The first electron miniband of a nonpolar ZnO/MgZnO superlattice with eight layers in 10.7 nm

At zero in-plane momentum, an electron's envelope u(z) has H = −(d/dz) p (d/dz) + V, with p = (38.1/m) meV nm² for a relative mass m. These model layers repeat without end:

layer | material | d (nm) | V (meV) | m
1 | Mg0.3Zn0.7O | 1.2 | 420 | 0.3
2 | ZnO | 1.5 | 0 | 0.24
3 | Mg0.3Zn0.7O | 0.8 | 420 | 0.3
4 | ZnO | 2 | 0 | 0.24
5 | Mg0.3Zn0.7O | 0.8 | 420 | 0.3
6 | ZnO | 2 | 0 | 0.24
7 | Mg0.3Zn0.7O | 1.2 | 420 | 0.3
8 | ZnO | 1.2 | 0 | 0.24

Enclose miniband 1 for all Bloch vectors, in meV.

All bounds are rounded outwards (lower ones down, upper ones up). Widths, gaps and percentages come from the printed bounds.

A free (Neumann) cut lets u jump, so it can only lower the levels. A hard (Dirichlet) one forces u = 0, and can only raise them. Neither leaves any dependence on the Bloch vector. Cutting all eight interfaces leaves boxes with levels V + p(jπ/d)², from j = 0 if free and j = 1 if hard. Here p ≈ 127, 158.75, 127, 158.75, 127, 158.75, 127, 158.75 and pπ²/d² ≈ 870, 696, 1958, 392, 1958, 392, 870, 1088. Rounded outwards, the free levels start 0, 0 and the hard ones 392, 392.

Cutting through the middles of layers 1, 3, 5 and 7 leaves four wells.

between layers | lowest free levels ≥ | lowest hard levels ≤
1 and 3 | 132.8 | 257.5
3 and 5 | 92.2, 404.1 | 193.4
5 and 7 | 100.9 | 177.8, 715.5
7 and 1 | 174.0 | 299.2

Sorted, these put miniband 1 in [92.2, 177.8] and miniband 2 above 100.9, which doesn't separate them.

Each level is certified by a count. A layer's solution with end values u and w gives ⟨H − E⟩ = a(u² + w²) − 2buw, where q = √(|E − V|/p), a = pq cot qd and b = pq/sin qd (hyperbolic if E < V). Adding these forms gives an exact Schur complement, a cyclic matrix in which neighbouring interfaces couple by −b (the last by +b if u is antiperiodic). So the levels below E number Σ ⌊qd/π⌋, over layers with E > V, plus that matrix's negative pivots (Wittrick–Williams).

By Floquet theory the bottom of miniband 1 is the first periodic level. At E = 105.5, with p and q unrounded in the later columns:

layer | E − V | q | qd | a | b
1 | −314.5 | 1.5737 | 1.888 | 209.220 | 61.900
2 | 105.5 | 0.8152 | 1.223 | 46.944 | 137.666
3 | −314.5 | 1.5737 | 1.259 | 234.910 | 123.456
4 | 105.5 | 0.8152 | 1.630 | −7.725 | 129.645
5 | −314.5 | 1.5737 | 1.259 | 234.910 | 123.456
6 | 105.5 | 0.8152 | 1.630 | −7.725 | 129.645
7 | −314.5 | 1.5737 | 1.888 | 209.220 | 61.900
8 | 105.5 | 0.8152 | 0.978 | 87.128 | 156.011

From the interface before layer 1, the diagonal is 296.348, 256.164, 281.854, 227.185, 227.185, 227.185, 201.495, 296.348 and the corner entry −156.011. These rounded entries have pivots 296, 243, 204, 152, 117, 96.8, 27.9, 2.5, of the same signs as the exact ones, so the count is 0 + 0 = 0 and the bottom is above 105.5.

The top of miniband 1 is the first antiperiodic level. At E = 106.7:

layer | E − V | q | qd | a | b
1 | −313.3 | 1.5706 | 1.885 | 208.890 | 62.015
2 | 106.7 | 0.8198 | 1.230 | 46.192 | 138.102
3 | −313.3 | 1.5706 | 1.257 | 234.645 | 123.569
4 | 106.7 | 0.8198 | 1.640 | −8.977 | 130.458
5 | −313.3 | 1.5706 | 1.257 | 234.645 | 123.569
6 | 106.7 | 0.8198 | 1.640 | −8.977 | 130.458
7 | −313.3 | 1.5706 | 1.885 | 208.890 | 62.015
8 | 106.7 | 0.8198 | 0.984 | 86.577 | 156.314

From the interface before layer 1, the diagonal is 295.467, 255.082, 280.837, 225.668, 225.668, 225.668, 199.913, 295.467 and the corner entry 156.314. These rounded entries have pivots 295, 242, 202, 150, 112, 89.7, 10.1, −6.4, of the same signs as the exact ones, so the count is 0 + 1 = 1 and the top is below 106.7.

Bisecting on the same count gives the levels for each choice of cut:

cut at | bottom ≥ | top ≤ | excess over the last row's width | time
every interface | 0 | 392 | 3.4×10⁴% | –
every barrier | 92.2 | 177.8 | 7279% | 0.2 s
middle of layer 1 only | 105.15 | 106.98 | 58% | 0.1 s on average
middle of layer 2 only | 102.28 | 110.00 | 566% | –
middle of layer 3 only | 98.5 | 116.7 | 1469% | –
middle of layer 4 only | 101.9 | 129.2 | 2253% | –
middle of layer 5 only | 103.6 | 136.0 | 2693% | –
middle of layer 6 only | 99.3 | 120.2 | 1702% | –
middle of layer 7 only | 102.30 | 109.66 | 534% | –
middle of layer 8 only | 105.35 | 106.86 | 30% | –
no cut | 105.52 | 106.68 | – | 0.1 s

The free cut in layer 3 loses about 7.0 at the bottom. Adding γu² just after it and subtracting γu² just before it changes nothing in the uncut crystal, but makes the bound 103.00 at γ = 41, 105.52 at γ = 81 and 32.64 at γ = 160 meV nm. These γ are chosen from the uncut crystal's edge state, as about half, once and twice its p(du/dz)/u ≈ 81.0 there.

With no cut, the bottom is also at most 105.53 and the top at least 106.67, so the width lies in [1.14, 1.16]. Miniband 2 starts in [141.26, 141.27], so the gap above lies in [34.58, 34.60].